From DQG towards DQG+T1+T2, one inequality at a time: diazomethane (H₂CNN), (8e, 6o)

The model geometry is planar C2v, with these bond lengths in Å: C–N1 1.29; N1–N2 1.14; each C–H 1.08. Angles: C–N1–N2 180°, H1–C–N1 118°. H is the Coulomb Hamiltonian of 8 electrons in the 6 natural orbitals of a ¹A₁ CASSCF/def2-SVP solution, with 7 inner orbitals (6 a₁, 1 b₂) kept full. This finite model is defined by its integrals in double precision, and its lower bounds say nothing about the continuum.

Orbitals (C2v labels; main atomic weights):
1 (a₁): on N2; N2 2s 61%, N2 2p 33%
2 (b₁): π(C–N1, N1–N2); N1 2p 61%, C 2p 26%
3 (b₂): in-plane π(N1–N2); N1 2p 56%, N2 2p 42%
4 (b₁): nonbonding π; N2 2p 56%, C 2p 42%
5 (b₁): π*(C–N1, N1–N2); N1 2p 38%, N2 2p 30%, C 2p 30%
6 (b₂): in-plane π*(N1–N2); N2 2p 58%, N1 2p 40%

The determinant Φ with occupations |222200⟩ lies at −147.7251 hartree. E is H's lowest singlet eigenvalue, in millihartree (mEh) from there, and −E will be called the correlation energy. Starting from the DQG lower bound, how much does each short violated inequality of type T1 or T2 buy?

Energy bounds are rounded outwards (lower ones down, upper ones up). The gaps and percentages that follow come from the printed numbers.

⟨H⟩ is linear in the one- and two-electron density matrices (the moments), so its minimum under conditions that every state obeys is a lower bound, here certified in interval arithmetic. The minimizing moments are called the optimum. With annihilators a, occupations n = a†a and their total N, ⟨B†B⟩ ≥ 0 for any linear combination B of monomials aa (D), a†a† (Q) or a†a (G). For aaa (T1) or a†aa (T2), the three-electron terms cancel in ⟨B†B + BB†⟩ ≥ 0. The moments are spin-invariant, and obey the sum rules ⟨X(N − 8)⟩ = ⟨XS_z⟩ = 0 for X = 1 or a†a.

Full CI (37 ¹A₁ functions) gives a state Ψ with the leading weights |222200⟩ 0.917, |222020⟩ 0.027, |220202⟩ 0.020, |221111⟩ 0.014, |211211⟩ 0.0080, |202220⟩ 0.0052 and occupations 1.992, 1.979, 1.933, 1.926, 0.096, 0.074. Ψ proves E ≤ −99.179 and is numerically exact, so a lower bound's gap to that is its own slack. DQG gives E ≥ −104.20, a gap of 5.1% of the correlation energy, and DQG+T1+T2 gives E ≥ −99.756 (0.58%, in 0.4 s). Each step below finds a few monomials that expose a violation in the last optimum, imposes the condition on all their combinations (a small block of its matrix), and minimizes again. Progress is given as a share of the way from DQG to DQG+T1+T2. Moments are uncertified, and those of the DQG optimum include the occupations 1.991, 1.975, 1.924, 1.920, 0.102, 0.088.

Step 1. The optimum violates T2 on orbitals 3 [in-plane π(N1–N2)], 5 [π*(C–N1, N1–N2)] and 6 [in-plane π*(N1–N2)]. Take B₁ = a†₅↓a₆↑a₅↑ and B₂ = a†₃↓a₆↑a₃↑ (braces are anticommutators).
rounded mean of | Ψ | DQG
{B₁†, B₁} = n₅↑(1−n₅↓)n₆↑ + (1−n₅↑)n₅↓(1−n₆↑) = n₅↓ − n₅↑n₅↓ + n₅↑n₆↑ − n₅↓n₆↑ | 0.0071 | 0.0037
{B₂†, B₂} = n₃↑(1−n₃↓)n₆↑ + (1−n₃↑)n₃↓(1−n₆↑) | 0.0011 | 0.0016
{B₁†, B₂} = [n₆↑ + (1−n₆↑)]a†₃↓a†₅↑a₅↓a₃↑ = a†₃↓a†₅↑a₅↓a₃↑ | 0.0027 | 0.0056
In the last column the cross term's size exceeds the Cauchy–Schwarz limit √(0.0037×0.0016) = 0.0024. For B = B₁ − B₂, ⟨B†B + BB†⟩ = 0.0037 + 0.0016 − 2×0.0056 = −0.0059, against 0.0028 in Ψ. Then E ≥ −104.00, up by 0.20, and 4.5% of the way.

Step 2. The optimum violates T2 on orbitals 3 [in-plane π(N1–N2)], 4 [nonbonding π], 5 [π*(C–N1, N1–N2)] and 6 [in-plane π*(N1–N2)]. Take B₁ = a†₄↓a₅↑a₃↑, B₂ = a†₄↓a₆↑a₄↑ and B₃ = a†₆↓a₅↑a₄↑.
rounded mean of | Ψ | after step 1
{B₁†, B₁} = n₃↑(1−n₄↓)n₅↑ + (1−n₃↑)n₄↓(1−n₅↑) = n₄↓ − n₃↑n₄↓ + n₃↑n₅↑ − n₄↓n₅↑ | 0.0507 | 0.0558
{B₂†, B₂} = n₄↑(1−n₄↓)n₆↑ + (1−n₄↑)n₄↓(1−n₆↑) | 0.0095 | 0.0102
{B₃†, B₃} = n₄↑n₅↑(1−n₆↓) + (1−n₄↑)(1−n₅↑)n₆↓ | 0.0082 | 0.0057
{B₁†, B₂} = [(1−n₄↓) + n₄↓]a†₃↑a†₅↑a₆↑a₄↑ = a†₃↑a†₅↑a₆↑a₄↑ | −0.0186 | −0.0230
{B₁†, B₃} = −[n₅↑ + (1−n₅↑)]a†₃↑a†₆↓a₄↓a₄↑ = −a†₃↑a†₆↓a₄↓a₄↑ | 0.0001 | −0.0007
{B₂†, B₃} = [n₄↑ + (1−n₄↑)]a†₆↑a†₆↓a₅↑a₄↓ = a†₆↑a†₆↓a₅↑a₄↓ | 0.0000 | −0.0058
For B = B₁ + 2B₂ + B₃, the last column gives ⟨B†B + BB†⟩ = 0.0558 + 4×0.0102 + 0.0057 − 4×0.0230 − 2×0.0007 − 4×0.0058 = −0.0143, against 0.0227 in Ψ. Then E ≥ −103.91, up by 0.09, and 6.5% of the way.

Step 3. The optimum violates T2 on orbitals 2 [π(C–N1, N1–N2)], 3 [in-plane π(N1–N2)], 4 [nonbonding π] and 5 [π*(C–N1, N1–N2)]. Take B₁ = a†₃↓a₅↑a₂↑ and B₂ = a†₃↓a₅↑a₄↑.
rounded mean of | Ψ | after step 2
{B₁†, B₁} = n₂↑(1−n₃↓)n₅↑ + (1−n₂↑)n₃↓(1−n₅↑) = n₃↓ − n₂↑n₃↓ + n₂↑n₅↑ − n₃↓n₅↑ | 0.0065 | 0.0063
{B₂†, B₂} = (1−n₃↓)n₄↑n₅↑ + n₃↓(1−n₄↑)(1−n₅↑) | 0.0034 | 0.0017
{B₁†, B₂} = [(1−n₃↓)n₅↑ − n₃↓(1−n₅↑)]a†₂↑a₄↑ = −(n₃↓ − n₅↑)a†₂↑a₄↑ | 0.0036 | 0.0050
In the last column the cross term's size exceeds the Cauchy–Schwarz limit √(0.0063×0.0017) = 0.0033. For B = B₁ − B₂, ⟨B†B + BB†⟩ = 0.0063 + 0.0017 − 2×0.0050 = −0.0020, against 0.0027 in Ψ. Then E ≥ −103.84, up by 0.07, and 8.1% of the way.

Step 4. The optimum violates T2 on orbitals 2 [π(C–N1, N1–N2)], 3 [in-plane π(N1–N2)], 4 [nonbonding π], 5 [π*(C–N1, N1–N2)] and 6 [in-plane π*(N1–N2)]. Take B₁ = a†₃↓a₆↑a₄↑, B₂ = a†₃↓a₆↑a₂↑ and B₃ = a†₆↓a₆↑a₅↑.
rounded mean of | Ψ | after step 3
{B₁†, B₁} = (1−n₃↓)n₄↑n₆↑ + n₃↓(1−n₄↑)(1−n₆↑) = n₃↓ − n₃↓n₄↑ − n₃↓n₆↑ + n₄↑n₆↑ | 0.0483 | 0.0524
{B₂†, B₂} = n₂↑(1−n₃↓)n₆↑ + (1−n₂↑)n₃↓(1−n₆↑) | 0.0279 | 0.0328
{B₃†, B₃} = n₅↑n₆↑(1−n₆↓) + (1−n₅↑)(1−n₆↑)n₆↓ | 0.0076 | 0.0058
{B₁†, B₂} = [(1−n₃↓)n₆↑ − n₃↓(1−n₆↑)]a†₄↑a₂↑ = −(n₃↓ − n₆↑)a†₄↑a₂↑ | 0.0065 | 0.0053
{B₁†, B₃} = [n₆↑ + (1−n₆↑)]a†₄↑a†₆↓a₅↑a₃↓ = a†₄↑a†₆↓a₅↑a₃↓ | −0.0134 | −0.0158
{B₂†, B₃} = [n₆↑ + (1−n₆↑)]a†₂↑a†₆↓a₅↑a₃↓ = a†₂↑a†₆↓a₅↑a₃↓ | 0.0064 | 0.0069
For B = B₁ − B₂ + 3B₃, the last column gives ⟨B†B + BB†⟩ = 0.0524 + 0.0328 + 9×0.0058 − 2×0.0053 − 6×0.0158 − 6×0.0069 = −0.0094, against 0.0128 in Ψ. Then E ≥ −103.81, up by 0.03, and 8.8% of the way.

Step 5. The optimum violates T1 on orbitals 1 [on N2], 2 [π(C–N1, N1–N2)], 4 [nonbonding π] and 5 [π*(C–N1, N1–N2)]. Take B₁ = a₄↑a₁↓a₁↑, B₂ = a₄↑a₂↓a₂↑ and B₃ = a₅↓a₅↑a₄↑.
rounded mean of | Ψ | after step 4
{B₁†, B₁} = n₁↑n₁↓n₄↑ + (1−n₁↑)(1−n₁↓)(1−n₄↑) = 1 − n₁↑ − n₁↓ − n₄↑ + n₁↑n₁↓ + n₁↑n₄↑ + n₁↓n₄↑ | 0.9592 | 0.9565
{B₂†, B₂} = n₂↑n₂↓n₄↑ + (1−n₂↑)(1−n₂↓)(1−n₄↑) | 0.9481 | 0.9470
{B₃†, B₃} = n₄↑n₅↑n₅↓ + (1−n₄↑)(1−n₅↑)(1−n₅↓) | 0.0074 | 0.0069
{B₁†, B₂} = [n₄↑ + (1−n₄↑)]a†₁↑a†₁↓a₂↓a₂↑ = a†₁↑a†₁↓a₂↓a₂↑ | 0.0022 | 0.0033
{B₁†, B₃} = [n₄↑ + (1−n₄↑)]a†₁↑a†₁↓a₅↓a₅↑ = a†₁↑a†₁↓a₅↓a₅↑ | −0.0238 | −0.0288
{B₂†, B₃} = [n₄↑ + (1−n₄↑)]a†₂↑a†₂↓a₅↓a₅↑ = a†₂↑a†₂↓a₅↓a₅↑ | −0.0711 | −0.0819
For B = B₁ + 2B₂ + 21B₃, the last column gives ⟨B†B + BB†⟩ = 0.9565 + 4×0.9470 + 441×0.0069 + 4×0.0033 − 42×0.0288 − 84×0.0819 = −0.2886, against 1.0518 in Ψ. Then E ≥ −103.77, up by 0.04, and 9.7% of the way.

Step 6. The optimum violates T2 on orbitals 2 [π(C–N1, N1–N2)], 3 [in-plane π(N1–N2)], 4 [nonbonding π], 5 [π*(C–N1, N1–N2)] and 6 [in-plane π*(N1–N2)]. Take B₁ = a†₆↓a₆↑a₅↑, B₂ = a†₂↓a₆↑a₃↑ and B₃ = a†₄↓a₆↑a₃↑.
rounded mean of | Ψ | after step 5
{B₁†, B₁} = n₅↑n₆↑(1−n₆↓) + (1−n₅↑)(1−n₆↑)n₆↓ = n₆↓ + n₅↑n₆↑ − n₅↑n₆↓ − n₆↑n₆↓ | 0.0076 | 0.0069
{B₂†, B₂} = (1−n₂↓)n₃↑n₆↑ + n₂↓(1−n₃↑)(1−n₆↑) | 0.0006 | 0.0010
{B₃†, B₃} = n₃↑(1−n₄↓)n₆↑ + (1−n₃↑)n₄↓(1−n₆↑) | 0.0006 | 0.0006
{B₁†, B₂} = [n₆↑ + (1−n₆↑)]a†₂↓a†₅↑a₆↓a₃↑ = a†₂↓a†₅↑a₆↓a₃↑ | −0.0010 | −0.0018
{B₁†, B₃} = [n₆↑ + (1−n₆↑)]a†₄↓a†₅↑a₆↓a₃↑ = a†₄↓a†₅↑a₆↓a₃↑ | 0.0013 | 0.0019
{B₂†, B₃} = −[n₃↑n₆↑ − (1−n₃↑)(1−n₆↑)]a†₄↓a₂↓ = (1 − n₃↑ − n₆↑)a†₄↓a₂↓ | 0.0001 | 0.0010
For B = B₁ + 2B₂ − 2B₃, the last column gives ⟨B†B + BB†⟩ = 0.0069 + 4×0.0010 + 4×0.0006 − 4×0.0018 − 4×0.0019 − 8×0.0010 = −0.0095, against 0.0024 in Ψ. Then E ≥ −103.74, up by 0.03, and 10% of the way.

Step 7. The optimum violates T2 on orbitals 2 [π(C–N1, N1–N2)], 3 [in-plane π(N1–N2)], 4 [nonbonding π] and 6 [in-plane π*(N1–N2)]. Take B₁ = a†₄↓a₃↑a₂↑, B₂ = a†₂↓a₄↑a₃↑ and B₃ = a†₆↓a₆↑a₃↑.
rounded mean of | Ψ | after step 6
{B₁†, B₁} = n₂↑n₃↑(1−n₄↓) + (1−n₂↑)(1−n₃↑)n₄↓ = n₄↓ + n₂↑n₃↑ − n₂↑n₄↓ − n₃↑n₄↓ | 0.0313 | 0.0316
{B₂†, B₂} = (1−n₂↓)n₃↑n₄↑ + n₂↓(1−n₃↑)(1−n₄↑) | 0.0108 | 0.0110
{B₃†, B₃} = n₃↑n₆↑(1−n₆↓) + (1−n₃↑)(1−n₆↑)n₆↓ | 0.0011 | 0.0011
{B₁†, B₂} = [n₃↑ + (1−n₃↑)]a†₂↑a†₂↓a₄↓a₄↑ = a†₂↑a†₂↓a₄↓a₄↑ | 0.0122 | 0.0144
{B₁†, B₃} = −[n₃↑ + (1−n₃↑)]a†₂↑a†₆↓a₆↑a₄↓ = −a†₂↑a†₆↓a₆↑a₄↓ | 0.0014 | 0.0026
{B₂†, B₃} = [n₃↑ + (1−n₃↑)]a†₄↑a†₆↓a₆↑a₂↓ = a†₄↑a†₆↓a₆↑a₂↓ | −0.0014 | −0.0026
For B = B₁ − 2B₂ − 3B₃, the last column gives ⟨B†B + BB†⟩ = 0.0316 + 4×0.0110 + 9×0.0011 − 4×0.0144 − 6×0.0026 − 12×0.0026 = −0.0189, against 0.0104 in Ψ. Then E ≥ −103.64, up by 0.10, and 13% of the way.

Step 8. The optimum violates T2 on orbitals 2 [π(C–N1, N1–N2)], 3 [in-plane π(N1–N2)], 5 [π*(C–N1, N1–N2)] and 6 [in-plane π*(N1–N2)]. Take B₁ = a†₆↓a₅↑a₃↑, B₂ = a†₂↓a₆↑a₃↑ and B₃ = a†₅↓a₆↑a₃↑.
rounded mean of | Ψ | after step 7
{B₁†, B₁} = n₃↑n₅↑(1−n₆↓) + (1−n₃↑)(1−n₅↑)n₆↓ = n₆↓ + n₃↑n₅↑ − n₃↑n₆↓ − n₅↑n₆↓ | 0.0542 | 0.0574
{B₂†, B₂} = (1−n₂↓)n₃↑n₆↑ + n₂↓(1−n₃↑)(1−n₆↑) | 0.0006 | 0.0012
{B₃†, B₃} = n₃↑(1−n₅↓)n₆↑ + (1−n₃↑)n₅↓(1−n₆↑) | 0.0035 | 0.0011
{B₁†, B₂} = [n₃↑ + (1−n₃↑)]a†₂↓a†₅↑a₆↓a₆↑ = a†₂↓a†₅↑a₆↓a₆↑ | 0.0001 | −0.0029
{B₁†, B₃} = −[n₃↑ + (1−n₃↑)]a†₅↑a†₅↓a₆↓a₆↑ = −a†₅↑a†₅↓a₆↓a₆↑ | −0.0051 | −0.0063
{B₂†, B₃} = −[n₃↑n₆↑ − (1−n₃↑)(1−n₆↑)]a†₅↓a₂↓ = (1 − n₃↑ − n₆↑)a†₅↓a₂↓ | −0.0003 | −0.0014
For B = B₁ + 3B₂ + 4B₃, the last column gives ⟨B†B + BB†⟩ = 0.0574 + 9×0.0012 + 16×0.0011 − 6×0.0029 − 8×0.0063 − 24×0.0014 = −0.0156, against 0.0682 in Ψ. Then E ≥ −103.62, up by 0.02, and 13% of the way.

Some later steps, taken in the same way:
step | type | the block's lowest eigenvalue | E ≥ | of the way | gap over −E
10 | T2 | −0.00050 | −103.57 | 14% | 4.4%
15 | T1 | −0.00043 | −103.43 | 17% | 4.3%
20 | T2 | −0.00063 | −103.20 | 23% | 4.1%
30 | T2 | −0.000072 | −103.07 | 25% | 3.9%
40 | T2 | −0.000082 | −102.97 | 28% | 3.8%

At step 10, withdrawing the block of step 1, 2, 3, 4, 5, 6, 7 or 8 would cost 0.37, 0.04, under 0.01, 0.01, 0.07, 0.17, 0.16 or 0.01 mEh. After step 40, the whole matrices still have an eigenvalue of −0.0027 in T1 and −0.0052 in T2.